Testing a 2-RDM bound against second-order perturbation theory: 6 electrons in 6 orbitals of lithium acetylide with its C2–C3–H angle at 85°

Lithium acetylide (C₂HLi, SMILES [Li]C#C, with its heavy atoms numbered from the left), with its C2–C3–H angle set to 85°. It lies in the xy plane. Bond lengths in Å: Li–C2 1.84; C2–C3 1.21. We keep 6 electrons in 6 localized RHF/cc-pVDZ orbitals, and freeze the other 10. Filled in the mean field: 1 = σ(Li–C2), 2 = sp(C3), 3 = πz(C2–C3). Empty: 4 = σ*(Li–C2), 5 = π*(C2–C3), 6 = πz*(C2–C3).

H = Σ h_pq E_pq + ½ Σ (pq|rs)(E_pq E_rs − δ_qr E_ps), where E_pq = a_p†a_q + b_p†b_q, and a and b annihilate up and down electrons. Our bounds are for this finite model, defined by these rounded integrals, with h_pq = h_qp, (pq|rs) = (qp|rs) = (rs|pq) and all others zero. Repulsion integrals under 4 were replaced by their mean field. All energies are in millihartree.
h11 = −2387, h22 = −2192, h33 = −2308, h44 = −1267, h55 = −2160, h66 = −2042, h12 = 43, h14 = 325, h24 = 96, h25 = 66, h36 = −60, h45 = −2
(11|11) = 597, (11|22) = 267, (11|33) = 401, (11|44) = 337, (11|55) = 477, (11|66) = 402, (22|22) = 553, (22|33) = 378, (22|44) = 203, (22|55) = 389, (22|66) = 454, (33|33) = 459, (33|44) = 263, (33|55) = 440, (33|66) = 467, (44|44) = 242, (44|55) = 292, (44|66) = 261, (55|55) = 541, (55|66) = 461, (66|66) = 522
(12|12) = 5, (13|13) = 32, (14|14) = 63, (15|15) = 58, (16|16) = 39, (23|23) = 20, (24|24) = 7, (25|25) = 63, (26|26) = 48, (34|34) = 9, (35|35) = 15, (36|36) = 123, (45|45) = 13, (46|46) = 8, (56|56) = 19
(11|14) = −125, (11|24) = −6, (11|25) = −62, (11|36) = 117, (11|45) = 8, (22|12) = −4, (22|14) = −32, (22|24) = −45, (22|25) = 72, (22|36) = −94, (22|45) = −14, (33|14) = −68, (33|24) = −20, (33|25) = −14, (33|36) = 21, (44|14) = −44, (44|25) = −25, (44|36) = 49, (44|45) = 4, (55|12) = −4, (55|14) = −102, (55|24) = −21, (55|25) = −34, (55|36) = 55, (66|12) = −5, (66|14) = −75, (66|24) = −30, (66|25) = 10, (66|36) = −20, (66|45) = −4
(12|15) = −15, (12|45) = 5, (13|16) = 32, (13|23) = −4, (13|46) = −11, (14|25) = 19, (14|36) = −39, (14|45) = −4, (15|25) = −13, (15|45) = −19, (16|26) = −13, (16|34) = −5, (16|46) = −12, (23|26) = −24, (23|46) = 4, (23|56) = −11, (24|25) = −11, (24|36) = 14, (25|36) = −53, (25|45) = −6, (26|35) = −10, (26|56) = 8, (34|46) = 5, (35|56) = 7, (36|45) = 8

To see why a bound on the energy E of the lowest singlet is loose, we weaken the correlation. Let F = Σ ε_p n_p, where ε is the diagonal of the Fock matrix, and replace H by F + λ(H − F). Does the bound get the energy right to second order in λ, and which conditions make it do so? The variational 2-RDM (two-electron reduced density matrix) lower bound, or bootstrap, is a semidefinite program. Its unknowns are the one- and two-body moments (expectation values), and it minimizes ⟨H⟩ under conditions that the true state meets. The moments that it finds, the minimizer, need not be those of any state. They can be taken real, and averaged over spin rotations and the changes of orbitals' signs that leave H unchanged. We start with the sum rules ⟨N⟩ = 6, ⟨E_pq N⟩ = 6⟨E_pq⟩ and ⟨S²⟩ = 0, and with ⟨O†O⟩ ≥ 0 for every O that removes two electrons (the P condition), adds two (Q) or moves one (G). At each step we try further conditions, shortlist them by their results, and from that list keep the cheapest that gains at least three quarters as much as the best, as λ → 0 when we aim at weak coupling and otherwise at λ = 1.

For orbital 1, say, α1 = a1†a1, β1 = b1†b1, α1′ = 1 − α1, n1 = E11, m1 = 2 − n1, S1 is its spin, and z1, s1 and d1 project on zero, single and double occupation. A configuration lists the number of electrons in each orbital. The upper bound comes from a trial state, here the lowest singlet eigenvector, at −8142.558. Its main configurations, with their weights rounded down, are 222000 94.6%, 220002 1.5%, 211011 1.1%, 212010 0.56%, 202020 0.41%, 121101 0.29%. Numbers are computed in floating point unless they are called proved. Proved bounds are rounded outwards. Unproved energies and gains can be off by 1 in their last digit, as we round them so that they add up. Working uses the printed numbers, an expectation value given without working uses the unrounded moments, and a 0 may be a small number rounded.

The ε_p = h_pp + Σ_i [2(pp|ii) − (pi|pi)], summed over filled i, are −491, −374, −343, 260, 316 and 394. The mean-field determinant has ⟨H⟩ = −8095.
Second-order perturbation theory lowers the energy by λ² times the sum over excitations of a squared matrix element divided by the rise in F. That is 123²/1474 ≈ 10.26 for 33→66, 4(53² − (−53)·(−10) + 10²)/1427 ≈ 6.67 for 23→56, 4(39² − (−39)·(−5) + 5²)/1488 ≈ 3.63 for 13→46, 63²/1380 ≈ 2.88 for 22→55, 63²/1502 ≈ 2.64 for 11→44, 58²/1614 ≈ 2.08 for 11→55, 48²/1536 ≈ 1.50 for 22→66, 4·19²/1441 ≈ 1.00 for 12→45 and 2.33 for the rest, which add up to 32.99.

At λ = 1, ½ and ¼, the lowest singlet's energy less the determinant's, divided by λ², is −47.558, −38.180 and −35.274. The gaps that P, Q and G leave, divided by λ², are 7.266, 3.889 and 3.150. Their limit as λ → 0 comes from another semidefinite program, for the first- and second-order changes in the moments, and is 2.673. It isn't zero, so P, Q and G get even the second-order energy wrong.

Step 1. We aim at weak coupling, and look at λ = ¼, with the lowest eigenvector there as the trial state. We show a few of the moments, rounded, in units of 10⁻⁶. We mostly pick ones that differ a lot from the trial state's, or that a test below depends on.
moment | meaning | trial state | minimizer
z1 | σ(Li–C2) empty | 251 | 343
m1m2 | holes in σ(Li–C2) times holes in sp(C3) | 67 | 552
n4n5 | electrons in σ*(Li–C2) times electrons in π*(C2–C3) | 56 | 550
S1·S3 | spin correlation of σ(Li–C2) and πz(C2–C3) | −22 | −61
S1·S6 | spin correlation of σ(Li–C2) and πz*(C2–C3) | 18 | 85
E61E43 | electrons from σ(Li–C2) to πz*(C2–C3) and from πz(C2–C3) to σ*(Li–C2) | −9432 | −1926
E62E53 | electrons from sp(C3) to πz*(C2–C3) and from πz(C2–C3) to π*(C2–C3) | −11350 | −5738
Against the trial state, the minimizer changes the terms of H that move no electrons by +0.202. Among the others, it saves most on moving two electrons from σ(Li–C2) and πz(C2–C3) to σ*(Li–C2) and πz*(C2–C3) (−0.102), then two electrons from sp(C3) and πz(C2–C3) to π*(C2–C3) and πz*(C2–C3) (−0.088), then a pair from σ(Li–C2) to π*(C2–C3) (−0.081).
With K = n4 + n5 + n6 electrons excited, ⟨K(K − 1)⟩/⟨K⟩ would be 1 for double excitations alone. It is 1.00 in the trial state and 1.80 in the minimizer, whose excitations come in larger bunches.

To leading order, a double excitation's probability is the square of its amplitude, the moment that moves two electrons from given filled to given empty spin orbitals. So the sum of those squares, divided by half the number of excited electrons, should be at most 1 to that order. It is 0.995 in the trial state and 1.191 in the minimizer, which gets more amplitude than it pays for in excited electrons.

To find the numbered tests, we scan thousands of simple inequalities at the minimizer, and pick a few that it breaks, favouring short ones with a large estimated gain.

(1) The spin of σ(Li–C2) can't pair fully with πz(C2–C3) and σ*(Li–C2) at once. They have spin j ≤ 1, and its product with a spin ½ is at least −(j + 1)/2. So S1·(S3 + S4) ≥ −s1.
⟨s1 + S1·S3 + S1·S4⟩ = 106 + (−61) + (−114) = −69, which is impossible. The trial state gives 54.

(2) W = S1·S4 − S1·S6 vanishes unless σ(Li–C2) has an unpaired electron. If only orbital 4 has one too, W ≥ −¾, and if only 6 has, W ≥ −¼. If both have, W is 0 in the quartet and ±½√3 in the doublets. So, rounding down, W ≥ −⅞ s1.
⟨⅞ s1 + S1·S4 − S1·S6⟩ = ⅞(106) + (−114) − 85 ≈ −106, which is impossible. The trial state gives 28.5. Mixing in 106/134.5 ≈ 79% of the trial state would repair it, so alone it can close at most that much of the gap.

Erdahl's T1 condition is ⟨O†O + OO†⟩ ≥ 0 for any sum O of products of three annihilators. The three-body terms cancel. T2 is like T1, but for products of a creator followed by two annihilators. T2′ extends T2 by letting each of its two squares add its own single annihilators, on any of the same orbitals, to O. Braces limit O to some orbitals. Three sets in braces give the orbitals for each of O's three factors. Doublet or quartet limits O to that spin. We can ask that a few orbitals have a positive reduced density matrix, with only the electron numbers and spins that the other orbitals can complete. Its higher moments are new unknowns, shared with any other condition on those orbitals.
A condition's cost is its number of Lagrange multipliers: one for an equation or inequality, and r(r + 1)/2 for each spin block with r rows, which makes 2034 for P, Q and G.
Several candidates are chosen in advance, with each factor on all the filled or all the empty orbitals. They include two blocks of T2′ that we already expect, together, to get the second order right. To search for good orbitals for another condition, we estimate the gains of many choices at the λ that we look at, solve with up to three of the most promising, and list the best at that λ. Other candidates may just take the orbitals of a numbered test. In all we solve with 21 conditions, and list 13.
condition | cost | gap/λ² at 1 | at ½ | at ¼ | as λ → 0
(2) alone | 1 | 7.040 | 3.593 | 2.906 | 2.480
density matrix of {1,3,4} | 105 | 6.908 | 3.554 | 2.843 | 2.400
T1 on {1,2,3}{4,5,6}{4,5,6} | 423 | 5.782 | 2.393 | 1.752 | 1.448
T2 on {1,2,3}†{4,5,6}{4,5,6} | 423 | 7.266 | 3.889 | 3.150 | 2.673
T2′ on {1,2,3}†{4,5,6}{4,5,6} | 825 | 5.674 | 1.685 | 0.807 | 0.270
T2′ on {4,5,6}†{1,2,3}{1,2,3} | 825 | 5.753 | 1.771 | 0.830 | 0.209
T2 on {1,2,3}†{4,6}{1,2,3} | 837 | 6.130 | 2.670 | 1.985 | 1.591
T2′ on {1,2,6}†{1,3}{2,4,6} | 1252 | 5.984 | 2.729 | 2.085 | 1.695
quartet T2 on {2,3,4,5,6} | 1275 | 4.127 | 1.430 | 0.918 | 0.672
T1 on {1,2,5}{3,4,5}{1,2,4,5,6} | 1446 | 3.415 | 1.430 | 1.064 | 0.911
T2′ on {1,2,3}†{4,5,6}{4,5,6} plus T2′ on {4,5,6}†{1,2,3}{1,2,3} | 1650 | 4.936 | 1.306 | 0.541 | 0.000
T2 on {1,2,3}†{1,2,3}{4,5,6} | 1863 | 5.528 | 2.009 | 1.279 | 0.912
doublet T1 | 2485 | 2.044 | 0.819 | 0.613 | 0.518
The cheapest that gets the second order right, to these digits, is T2′ on {1,2,3}†{4,5,6}{4,5,6} plus T2′ on {4,5,6}†{1,2,3}{1,2,3}. We keep T2′ on {4,5,6}†{1,2,3}{1,2,3}.

Step 2. We aim at weak coupling, and look at λ = ¼, with the lowest eigenvector there as the trial state.
moment | meaning | trial state | minimizer
m1 | holes in σ(Li–C2) | 731 | 671
z1 | σ(Li–C2) empty | 251 | 271
m1m2 | holes in σ(Li–C2) times holes in sp(C3) | 67 | 459
n4n5 | electrons in σ*(Li–C2) times electrons in π*(C2–C3) | 56 | 347
E63 | an electron from πz(C2–C3) to πz*(C2–C3) | −428 | −421
⟨K(K − 1)⟩/⟨K⟩ is 1.50, against 1.00 in the trial state.

The ratio of squared amplitudes to excited pairs is now 0.997.

(3) W = 3 S1·S4 − S1·S6 vanishes unless σ(Li–C2) has an unpaired electron. If only orbital 4 has one too, W ≥ −9/4, and if only 6 has, W ≥ −¼. If both have, W is ½ in the quartet and −½ ± ½√13 in the doublets. So, rounding down, W ≥ −(19/8) s1.
⟨(19/8) s1 + 3 S1·S4 − S1·S6⟩ = (19/8)(129) + 3(−125) − 36 ≈ −105, which is impossible. The trial state gives 65.

(4) An odd number of electrons in σ*(Li–C2) leaves a net spin. With Y = n4 − 1 and T = 2 S1 + S4, Y + 2Tz is odd, so its square is at least 1, and averaging over rotations gives 3Y² + 4T² ≥ 3.
⟨Y²⟩ = ⟨1 − n4 + 2 d4⟩ = 1000000 − 566 + 2(154) = 999742
⟨T²⟩ = ⟨3 s1 + ¾ s4 + 4 S1·S4⟩ = 3(129) + ¾(258) + 4(−125) = 80.5
⟨3Y² + 4T² − 3⟩ = 3(999742) + 4(80.5) − 3000000 = −452, which is impossible. The trial state gives 290. So alone it can close at most 452/742 ≈ 61% of the gap.

We solve with 13 conditions, and list 8.
condition | cost | gap/λ² at 1 | at ½ | at ¼ | as λ → 0
(4) alone | 1 | 5.686 | 1.689 | 0.766 | 0.164
(3) for every choice of orbitals | 120 | 5.640 | 1.655 | 0.758 | 0.177
T1 on {1,2,3}{4,5,6}{4,5,6} | 423 | 4.924 | 1.388 | 0.631 | 0.165
T2′ on {1,2,3}†{4,5,6}{4,5,6} | 825 | 4.936 | 1.306 | 0.541 | 0.000
density matrix of {1,2,4,5} | 860 | 3.425 | 1.001 | 0.430 | 0.029
quartet T2 on {1,2,3,4,6} | 1275 | 3.548 | 1.048 | 0.467 | 0.093
T2′ on {1,2,4,5}†{1,2,4}{1,2,5} | 2380 | 4.014 | 1.187 | 0.530 | 0.075
all of T1 | 2695 | 1.989 | 0.650 | 0.309 | 0.073
The cheapest that gets the second order right, to these digits, is T2′ on {1,2,3}†{4,5,6}{4,5,6}. We keep T2′ on {1,2,3}†{4,5,6}{4,5,6}.

Step 3. We aim at full strength, and look at λ = 1. The unit is now 10⁻⁴.
moment | meaning | trial state | minimizer
m1m2 | holes in σ(Li–C2) times holes in sp(C3) | 30 | 230
m1n4 | holes in σ(Li–C2) times electrons in σ*(Li–C2) | 179 | 353
n4n5 | electrons in σ*(Li–C2) times electrons in π*(C2–C3) | 25 | 215
S1·S5 | spin correlation of σ(Li–C2) and π*(C2–C3) | 1 | 25
E63 | an electron from πz(C2–C3) to πz*(C2–C3) | −415 | −427
Against the trial state, the minimizer changes the terms of H that move no electrons by +9.28. Among the others, it saves most on moving an electron from πz(C2–C3) to πz*(C2–C3) (−3.26), then a pair from sp(C3) to π*(C2–C3) (−2.77), then two electrons from sp(C3) and πz(C2–C3) to π*(C2–C3) and πz*(C2–C3) (−1.86).
⟨K(K − 1)⟩/⟨K⟩ is 1.69, against 1.00 in the trial state.

(5) The spin of π*(C2–C3) can couple to σ(Li–C2) only while that holds one electron, and S1·S5 is −¾ in a singlet and ¼ in a triplet. So S1·S5 ≤ ¼ s1.
⟨¼ s1 − S1·S5⟩ = ¼(57) − 25 = −10.75, which is impossible. The trial state gives 13.5. So alone it can close at most 10.75/24.25 ≈ 44% of the gap.

(6) An odd number of electrons in σ(Li–C2), σ*(Li–C2) and πz*(C2–C3) leaves a net spin. With Y = m1 − n4 + n6 − 1 and T = S1 + S4 + S6, Y + 2Tz is odd, so 3Y² + 4T² ≥ 3.
⟨Y²⟩ = ⟨1 − m1 + 3 n4 − n6 + 2 z1 + 2 d4 + 2 d6 − 2 m1n4 + 2 m1n6 − 2 n4n6⟩ = 10000 − 256 + 3(212) − 603 + 2(100) + 2(63) + 2(211) − 2(353) + 2(144) − 2(215) = 9677
⟨T²⟩ = ⟨¾ s1 + ¾ s4 + ¾ s6 + 2 S1·S4 + 2 S1·S6 + 2 S4·S6⟩ = ¾(57) + ¾(86) + ¾(181) + 2(−41) + 2(18) + 2(−40) = 117
⟨3Y² + 4T² − 3⟩ = 3(9677) + 4(117) − 30000 = −501, which is impossible. The trial state gives 323.

condition | cost | gap/λ² at 1 | at ½ | at ¼ | as λ → 0
(5) alone | 1 | 4.913 | 1.306 | 0.541 | 0.000
(6) for every choice of orbitals | 60 | 4.876 | 1.303 | 0.541 | 0.000
quartet T1 | 210 | 4.710 | 1.241 | 0.519 | 0.000
T2 on {4,5,6}†{1,2,3}{4,5,6} | 1863 | 4.385 | 1.120 | 0.460 | 0.000
all of T1 | 2695 | 1.897 | 0.557 | 0.241 | 0.000
We keep all of T1.

Step 4. We aim at full strength, and look at λ = 1. The unit is now 10⁻⁵.
moment | meaning | trial state | minimizer
d6 | πz*(C2–C3) doubly occupied | 1905 | 2137
m1m2 | holes in σ(Li–C2) times holes in sp(C3) | 297 | 906
m1n6 | holes in σ(Li–C2) times electrons in πz*(C2–C3) | 732 | 1502
E63 | an electron from πz(C2–C3) to πz*(C2–C3) | −4154 | −4343
E23E65 | electrons from πz(C2–C3) to sp(C3) and from π*(C2–C3) to πz*(C2–C3) | 3210 | 3476
Against the trial state, the minimizer changes the terms of H that move no electrons by +4.06. Among the others, it saves most on moving an electron from πz(C2–C3) to πz*(C2–C3) (−1.06), then a pair from πz(C2–C3) to πz*(C2–C3) (−0.94), then a pair from sp(C3) to π*(C2–C3) (−0.85).
⟨K(K − 1)⟩/⟨K⟩ is 1.17, against 1.00 in the trial state.

(7) This tests the amplitude for moving two electrons from πz(C2–C3) and π*(C2–C3) to sp(C3) and πz*(C2–C3) with the T2 operators u = b6†a3a6, v = b1†a1a3 and w = b5†a2a6, writing (u,v) for ⟨u†v + vu†⟩.
(u,u) = ⟨α3α6β6′ + α3′α6′β6⟩ = ⟨½ n6 − d6 + ⅔ S3·S6⟩ = ½(5822) − 2137 + ⅔(−1056) = 70
(v,v) = ⟨α1β1′α3 + α1′β1α3′⟩ = ⟨½ m1 − z1 + ⅔ S1·S3⟩ = ½(2139) − 802 + ⅔(−101) ≈ 200
(w,w) = ⟨α2β5′α6 + α2′β5α6′⟩ = ⟨½ n6 + ¼ m2n5 − ¼ m2n6 − ¼ n5n6 + ⅓ S2·S5 + ⅓ S2·S6 + ⅓ S5·S6⟩ = ½(5822) + ¼(4422) − ¼(2800) − ¼(1876) + ⅓(−1280) + ⅓(311) + ⅓(−454) ≈ 2373
(u,v) = ⟨a1†b6†b1a6⟩ = ⟨−⅔ S1·S6⟩ = −⅔(133) ≈ −89
(u,w) = ⟨−a2†b6†b5a3⟩ = ⟨−⅓ E23E65 − ⅙ E63E25⟩ = −⅓(3476) − ⅙(−4034) ≈ −486
(v,w) = 0
For O = 4u + v + w, (O,O) = 16(70) + 200 + 2373 + 8(−89) + 8(−486) + 2(0) = −907, which is impossible. The trial state gives 708. So alone it can close at most 907/1615 ≈ 56% of the gap.

We solve with 7 conditions, and list 5.
condition | cost | gap/λ² at 1 | at ½ | at ¼ | as λ → 0
(7) alone | 1 | 1.848 | 0.556 | 0.241 | 0.000
density matrix of {1,2,4,5} | 860 | 1.435 | 0.361 | 0.158 | 0.000
T2 on {1,2,3}†{1,2,3}{4,5,6} | 1863 | 1.798 | 0.507 | 0.216 | 0.000
T2 on {4,5,6}†{1,2,3}{4,5,6} | 1863 | 1.814 | 0.447 | 0.179 | 0.000
T2 on {1,2,3,5,6}†{2,3,6}{1,2,3,5,6} | 6600 | 1.699 | 0.387 | 0.155 | 0.000
We keep the density matrix of {1,2,4,5}.

At λ = 1 the gap is now 1.435, and the error in the second-order energy has gone from 2.673 to 0.000. Leaving out each addition in turn would lose 0.013, 0.001, 1.848 and 0.462 at λ = 1. For comparison, P, Q and G would leave 2.043 with all of T1 at a cost of 2695, or 0.210 with all of T2′ at a cost of 30201.

For the conditions that we kept, the Lagrange multipliers write H as a constant plus terms with nonnegative expectation values (a sum-of-squares certificate, too long to print). Rounding them and the trial state, checking in exact arithmetic and rounding the result outwards proves −8143.993 ≤ E ≤ −8142.557.
Evaluating the certificate in the trial state shows where the remaining gap is, rounded so as to add up: 0.021 in P, 0.114 in Q, 0.729 in G, 0.047 in T2′ on {4,5,6}†{1,2,3}{1,2,3}, 0.015 in T2′ on {1,2,3}†{4,5,6}{4,5,6}, 0.415 in all of T1 and 0.094 in the density matrix of {1,2,4,5}.